Local energies of the spin-1 Ising comb with a field along x

Each cell n ∈ ℤ has spins aₙ and bₙ of length 1 (ħ = 1), and

H = Σₙ [aᶻₙaᶻₙ₊₁ + aᶻₙbᶻₙ − 1.5 (aˣₙ + bˣₙ)].

Bound the ground-state energy per cell, e, by Barta's inequality with Jastrow functions.

Bounds are rounded outwards (lower ones down, upper ones and ⟨H⟩ up). Gaps come from the printed bounds.

No off-diagonal element in the z basis is positive. The ground state is then nonnegative, so for any ψ > 0, e is an average of the local energy Hψ/ψ per cell over configurations, and at least its minimum. For spins of length s and z component m, put ψ = φ Π √binomial(2s, s + m). A step from m to m ± 1 then contributes s ∓ m in place of a square root. A pattern lists the sites in the order a₁, b₁, a₂, … and repeats. In patterns, +, 0 and − are m = 1, 0 and −1.

For φ = 1 the local energy is −1 on ++, −2 on +0, −3 on +−, −1.5 on +++0, −4 on ++−+, −4.5 on +0−+ and −5 on +−−+, and a search of all patterns finds nothing lower than −5.

For φ = Πₙ u^((aᶻₙ)² + (bᶻₙ)²), lowering aᶻₙ multiplies φ by u^(−2aᶻₙ + 1); lowering bᶻₙ, by u^(−2bᶻₙ + 1) (with the values before the move).

pattern | local energy | at u = 7/5
++ | 2 − 3u⁻¹ | −0.1429
+0 | 1 − 1.5(u⁻¹ + u) | −2.1714
+− | −3u⁻¹ | −2.1429
0+ | −1.5(u⁻¹ + u) | −3.1714
00 | −3u | −4.2000
+0−+ | −1.5 − 2.25u⁻¹ − 0.75u | −4.1571
+0−0 | −1 − 1.5(u⁻¹ + u) | −4.1714
+−−+ | −2 − 3u⁻¹ | −4.1429

Each piece of the local energy depends on at most three consecutive spins, so a configuration is a path through overlapping words, and the lowest is a cycle. The table shows a few, including the lowest from a search of them all, the pattern 00, so e ≥ −4.2.

For φ = Πₙ u^((aᶻₙ)²) v^(aᶻₙbᶻₙ) w^((bᶻₙ)²) t^(bᶻₙaᶻₙ₊₁), lowering aᶻₙ multiplies φ by u^(−2aᶻₙ + 1) v^(−bᶻₙ) t^(−bᶻₙ₋₁); lowering bᶻₙ, by v^(−aᶻₙ) w^(−2bᶻₙ + 1) t^(−aᶻₙ₊₁).

pattern | local energy | at u = 17/12, v = 19/23, w = 25/24, t = 23/19
++ | 2 − 1.5(u⁻¹v⁻¹t⁻¹ + v⁻¹w⁻¹t⁻¹) | −0.4988
+0 | 1 − 1.5u⁻¹ − 0.75(v⁻¹wt⁻¹ + vwt) | −1.6213
+− | −1.5(u⁻¹vt + vw⁻¹t) | −2.4988
0+ | −1.5w⁻¹ − 0.75(uv⁻¹t⁻¹ + uvt) | −3.5650
+0−0 | −1 − 1.5u⁻¹ − 0.75(v⁻¹wt + vwt⁻¹) | −3.7368
+−−+ | −2 − 1.5(u⁻¹vt⁻¹ + vw⁻¹t⁻¹) | −3.7052
0+0− | −1.5w⁻¹ − 0.75(uv⁻¹t + uvt⁻¹) | −3.7220

With words of three spins, the search finds no cycle below the pattern +0−0, so e ≥ −3.7368.

For φ = Πₙ u^((aᶻₙ)²) v^(aᶻₙbᶻₙ) w^(aᶻₙaᶻₙ₊₁) t^(bᶻₙaᶻₙ₊₁), lowering aᶻₙ multiplies φ by u^(−2aᶻₙ + 1) v^(−bᶻₙ) w^(−aᶻₙ₋₁ − aᶻₙ₊₁) t^(−bᶻₙ₋₁); lowering bᶻₙ, by v^(−aᶻₙ) t^(−aᶻₙ₊₁).

pattern | local energy | at u = 7/6, v = 3/4, w = 3/4, t = 8/7
++ | 2 − 1.5(u⁻¹v⁻¹w⁻²t⁻¹ + v⁻¹t⁻¹) | −2.4167
+0 | 1 − 1.5u⁻¹w⁻² − 0.75(v⁻¹t⁻¹ + vt) | −2.8036
+− | −1.5(u⁻¹vw⁻²t + vt) | −3.2449
0+ | −1.5 − 0.75(uv⁻¹t⁻¹ + uvt) | −3.2708
+0−+ | −1.5 − 0.75(u⁻¹w²t⁻¹ + u⁻¹vw²) − 0.375v⁻¹t − 1.125vt⁻¹ | −3.3973
+0−0 | −1 − 1.5u⁻¹w² − 0.75(v⁻¹t + vt⁻¹) | −3.3583
+−0+ | −0.5 − 0.75(u⁻¹vt⁻¹ + t⁻¹ + v) − 0.375(uv⁻¹w⁻²t + uvw²t⁻¹) | −3.48731
+−0− | −0.5 − 0.75(u⁻¹vt + t + v) − 0.375(uv⁻¹w²t⁻¹ + uvw⁻²t) | −3.4244
+−−+ | −2 − 1.5(u⁻¹vw²t⁻¹ + vt⁻¹) | −3.4590

With words of five spins, the search finds no cycle below the pattern +−0+, so e ≥ −3.4874.

A matrix-product state of bond dimension 32 gives e ≤ −3.271. Each row below optimizes one factor for every product of z components of its type and of even degree. Distances count places in the order above. The factors printed above were simplified, so a row of the same type can do better. A gap is the distance to −3.271 as a fraction of |e| ≈ 3.271.

products | factors | e ≥ | gap | some lowest patterns | ⟨H⟩ in ψ | time
one site | 2 | −4.163 | 27% | 00, +−−+ | −2.846 | 0.01 s
pairs, distance ≤ 1 | 4 | −3.724 | 14% | +0−0, +−−+, 0+0− | −2.998 | 0.01 s
pairs, distance ≤ 2 | 6 | −3.426 | 4.7% | +0−+, +0−0, +−−+ | −3.209 | 0.02 s
pairs, distance ≤ 3 | 8 | −3.407 | 4.2% | 0+, +0−+, +0−0 | −3.223 | 0.07 s
pairs, distance ≤ 4 | 10 | −3.378 | 3.3% | +0−0, +0−++0−0+−−0, +0−++−0++−−0 | not computed | 0.4 s
degree ≤ 4, distance ≤ 1 | 6 | −3.712 | 13% | 00, ++−−, +0−0 | −2.997 | 0.03 s
degree ≤ 4, distance ≤ 2 | 16 | −3.369 | 3.0% | 00, +000, +0−0 | −3.225 | 0.1 s

So local energies and that state give −3.369 ≤ e ≤ −3.271. The lower bound comes from the optimized factors of the row “degree ≤ 4, distance ≤ 2”, by a separate certificate that is not printed. For comparison, locally translation-invariant density matrices on four spins give e ≥ −3.345 (0.04 s), a gap of 0.074, which is 1.3 times narrower than the 0.098 of local energies. Altogether, with those density matrices, −3.345 ≤ e ≤ −3.271.